Boundary terms in a cluster bound for the ionic Hubbard model on the chain of linked pentagons at n = 1

Spin-½ electrons move on an infinite one-dimensional lattice with sites A, B, C, D and E in each cell. Each cell's bonds, with the far end's cell offset in brackets, are of four types:
  α (in pentagons): A–B, C–D, with t = 1
  β (in pentagons): A–E, D–E, with t = 1
  γ (in pentagons): B–C, with t = 1
  δ (links): D–A(1), with t = 1.5
Coordination numbers are 3 for A and D, and 2 for B, C and E.

  H = −Σ_bonds t T_ij + Σ_sites [U d_i + ε n_i],

with T_ij = Σ_σ (c†_iσ c_jσ + h.c.), n_i = n_i↑ + n_i↓ and d_i = n_i↑ n_i↓. Here U = 4; ε = −1 on A and D; ε = 1 on B, C and E. There is n = 1 electron per site, and e is the ground-state energy per site.

Take the cluster A0 B0 C0 D0 E0 A1, with sites numbered 1 to 6 in that order. Sites are named by position, so B1 is site B of cell 1. Which equalities between the means of equivalent operators raise its lower bound on e most, once the weights of H's own terms are optimized?

Bounds are rounded outwards (lower ones down, upper ones up). Gaps and percentages come from the printed numbers.

Averaging a ground state over the lattice's symmetries keeps its energy and gives equivalent terms equal means. The equivalent sites are A ~ D and B ~ C. So if a cluster operator h has the same total coefficient, for each type of term, as one cell of H − μ Σ n_i, then 5e − 5μ = ⟨h⟩, which is at least the lowest level λ of h over all sectors of particle number and Sᶻ. Each bound has its own best μ, and a cluster's means refer to a mixture of the lowest states of h with the right density. The cluster has the bonds α 12 34, β 15 45, γ 23, δ 46. Equal weights give
  h = −(T_12 + T_15 + T_23 + T_34 + T_45) − 1.5 T_46 + (8/3)(d_1 + d_4 + d_6) + 4(d_2 + d_3 + d_5) − (2/3)(n_1 + n_4 + n_6) + (n_2 + n_3 + n_5) − μ[(2/3)(n_1 + n_4 + n_6) + (n_2 + n_3 + n_5)],
and e ≥ −0.73371 at μ ≈ 2.82. The largest sector has 400 states. Some of the means that should agree are (uncertified)
  d_1 0.234, d_4 0.190, d_6 0.164;
  n_1 1.173, n_4 1.032, n_6 1.017;
  T_12 0.714, T_34 0.575;
  T_15 1.378, T_45 0.514.
The optimized weights, at μ = 2.24, round to
  h = −0.6 T_12 − 1.4 T_34 − 0.49 T_15 − 1.51 T_45 − T_23 − 1.5 T_46 + 0.09 d_1 + 6.6 d_4 + 1.31 d_6 + 3.48 d_2 + 4.52 d_3 + 4 d_5 − 0.12 n_1 − 4.86 n_4 − 1.5 n_6 − 1.05 n_2 − 1.43 n_3 − 1.24 n_5.
With 0, 1, 2, … electrons the lowest levels are about 0.00, −6.23, −10.00, −11.93, −13.22, −14.21, −14.430, −14.424, −14.20, −12.03, −9.20, −5.21, −0.40. The proved minimum gives e ≥ [−14.43019 + 2.24 × 5]/5 ≥ −0.64604. A separate certificate, not shown, has less rounded coefficients, and its own minimum over all particle numbers gives −0.64570.

Upper bounds come from trial states. Uncorrelated sites, filled at random so as to minimize just the on-site terms, have energy 0.2. A Hartree–Fock state in a doubled cell (local spins up to 0.38, hardly any net spin) gives e ≤ −0.46120. Matrix-product states of bond dimension 16, 40 and 100 give e ≤ −0.55273, −0.56587 and −0.56798. A gap is the distance from a lower bound to −0.56798, relative to the energy 0.2 + 0.56798 = 0.76798 gained over the uncorrelated sites.

If operators F and G are equivalent in the lattice, a multiple of F − G may be added to h, and the best one forces ⟨F⟩ = ⟨G⟩. We write S_i for the spin at i, X_ij = Σ_σ (c†_iσ c_jσ + h.c.) n_i,−σ, Y_ij = Σ_σ (c†_iσ c_jσ + h.c.)(n_i,−σ − n_j,−σ)², S_ij = ½ c†_i σ c_j + h.c. (σ being the Pauli matrices) and R_kij = c†_k↑ c†_k↓ (c_i↓ c_j↑ + c_j↓ c_i↑) + h.c. For the five types of operator whose means disagree most, among simple ones on up to three orbitals, imposing just the most violated relation gives
  n_1 T_24 − n_4 T_13, with mean 0.124: e ≥ −0.64506;
  n_5 T_24 − n_5 T_13, with mean 0.117: e ≥ −0.64472;
  T_24 − T_13, with mean 0.101: e ≥ −0.64511;
  n_1 T_35 − n_4 T_25, with mean 0.098: e ≥ −0.64489;
  n_4 T_35 − n_1 T_25, with mean 0.084: e ≥ −0.64518.
Each step below makes such trials and keeps the best, reoptimizing all coefficients. An arrow is a translation, and ~ another symmetry.
step | F | G | their sites | ⟨F⟩, ⟨G⟩ before | both after | lower bound | its rise as a share of the starting gap
1 | n_5 T_24 | n_5 T_13 | E0 B0 D0 ~ E0 A0 C0 | 0.119, 0.002 | 0.074 | −0.64472 | 1.3%
2 | Y_12 | Y_34 | A0 B0 ~ C0 D0 | 0.529, 0.457 | 0.473 | −0.64265 | 2.7%
3 | X_13 | X_42 | A0 C0 ~ D0 B0 | 0.103, 0.039 | 0.051 | −0.64148 | 1.5%
4 | S_5·S_12 | S_5·S_34 | E0 A0 B0 ~ E0 C0 D0 | 0.097, 0.053 | 0.066 | −0.64053 | 1.2%
5 | n_1 S_3·S_5 | n_4 S_2·S_5 | A0 C0 E0 ~ D0 B0 E0 | 0.035, −0.029 | −0.001 | −0.63953 | 1.3%
6 | X_45 | X_15 | D0 E0 ~ A0 E0 | 0.571, 0.535 | 0.561 | −0.63900 | 0.7%
7 | X_46 | X_64 | D0 A1 ~ A1 D0 | 0.750, 0.718 | 0.736 | −0.63815 | 1.1%
8 | n_3 S_4·S_5 | n_2 S_1·S_5 | C0 D0 E0 ~ B0 A0 E0 | −0.193, −0.227 | −0.198 | −0.63773 | 0.5%
9 | X_35 | X_25 | C0 E0 ~ B0 E0 | −0.011, −0.043 | −0.027 | −0.63727 | 0.6%
10 | S_3·S_12 | S_2·S_34 | C0 A0 B0 ~ B0 C0 D0 | −0.017, −0.047 | −0.039 | −0.63685 | 0.5%
11 | R_145 | R_415 | A0 D0 E0 ~ D0 A0 E0 | 0.041, 0.010 | 0.019 | −0.63644 | 0.5%
12 | S_5·S_24 | S_5·S_13 | E0 B0 D0 ~ E0 A0 C0 | 0.068, 0.043 | 0.063 | −0.63615 | 0.4%

At step 2 the largest mismatch, 0.108 between n_4 T_35 and n_1 T_25, would have gained 0.00092, against 0.00207 for the one kept.

Optimizing the weights of H's terms imposes 8 relations and gives −0.64570. Whole families, with P_ij = c†_i↑ c†_i↓ c_j↓ c_j↑ + h.c., add to that:
family | more relations | lower bound | share of that gap closed
+ S_k·S_ij | 14 | −0.63934 | 8.2%
+ X_ij | 11 | −0.64203 | 4.7%
+ Y_ij | 4 | −0.64226 | 4.4%
+ R_kij | 14 | −0.64250 | 4.1%
+ n_k S_i·S_j | 14 | −0.64272 | 3.8%
+ n_k T_ij | 14 | −0.64278 | 3.8%
+ n_i d_j | 11 | −0.64288 | 3.6%
+ n_i n_j | 4 | −0.64316 | 3.3%
+ S_i·S_j | 4 | −0.64320 | 3.2%
+ n_k n_i n_j | 4 | −0.64341 | 2.9%
+ T_ij | 2 | −0.64382 | 2.4%
+ d_k T_ij | 14 | −0.64396 | 2.2%
+ P_ij | 4 | −0.64441 | 1.7%
+ d_k S_i·S_j | 14 | −0.64452 | 1.5%
+ d_i d_j | 4 | −0.64561 | 0.1%
+ the families on up to two orbitals together | 44 | −0.63489 | 14%
+ the families on up to three orbitals together | 132 | −0.63272 | 17%
The first eight families' largest mismatches at the optimized weights are S_1·S_25 −0.073 against S_4·S_35 −0.153; X_45 0.572 against X_15 0.515; Y_12 0.543 against Y_34 0.466; R_423 0.007 against R_123 −0.019; n_1 S_4·S_5 −0.202 against n_4 S_1·S_5 −0.261; n_1 T_24 0.093 against n_4 T_13 −0.031; n_3 d_4 0.175 against n_2 d_1 0.157; n_3 n_4 0.999 against n_1 n_2 0.979.
The last row took 19 s from a warm start, and the twelve chosen relations reach 74% of its gain over their starting point.

The gap 0.06474 of the best bound splits among the terms of H by the difference of their uncertified means:
term | coefficient per site | mean in the bound | in the best trial state | part of the gap
d_i on A and D | 1.6 | 0.2168 | 0.2182 | 0.0022
n_i on A and D | −0.4 | 1.1065 | 1.1154 | −0.0036
d_i on B and C | 1.6 | 0.0824 | 0.0809 | −0.0024
n_i on B and C | 0.4 | 0.9509 | 0.9467 | −0.0017
d_i on E | 0.8 | 0.0721 | 0.0481 | −0.0192
n_i on E | 0.2 | 0.8852 | 0.8757 | −0.0019
T_ij on α bonds | −0.4 | 0.6413 | 0.6217 | 0.0078
T_ij on β bonds | −0.4 | 0.9973 | 0.8127 | 0.0738
T_ij on γ bonds | −0.2 | 1.2470 | 1.2699 | −0.0046
T_ij on δ bonds | −0.3 | 1.2635 | 1.2160 | 0.0143

Result: −0.63272 ≤ e ≤ −0.56798, a gap of 8.4%. The lower bound comes from adding the families on up to three orbitals together, by a separate certificate that is not shown. The best mean-field energy found, −0.46120, is too high by 0.10678 to 0.17152.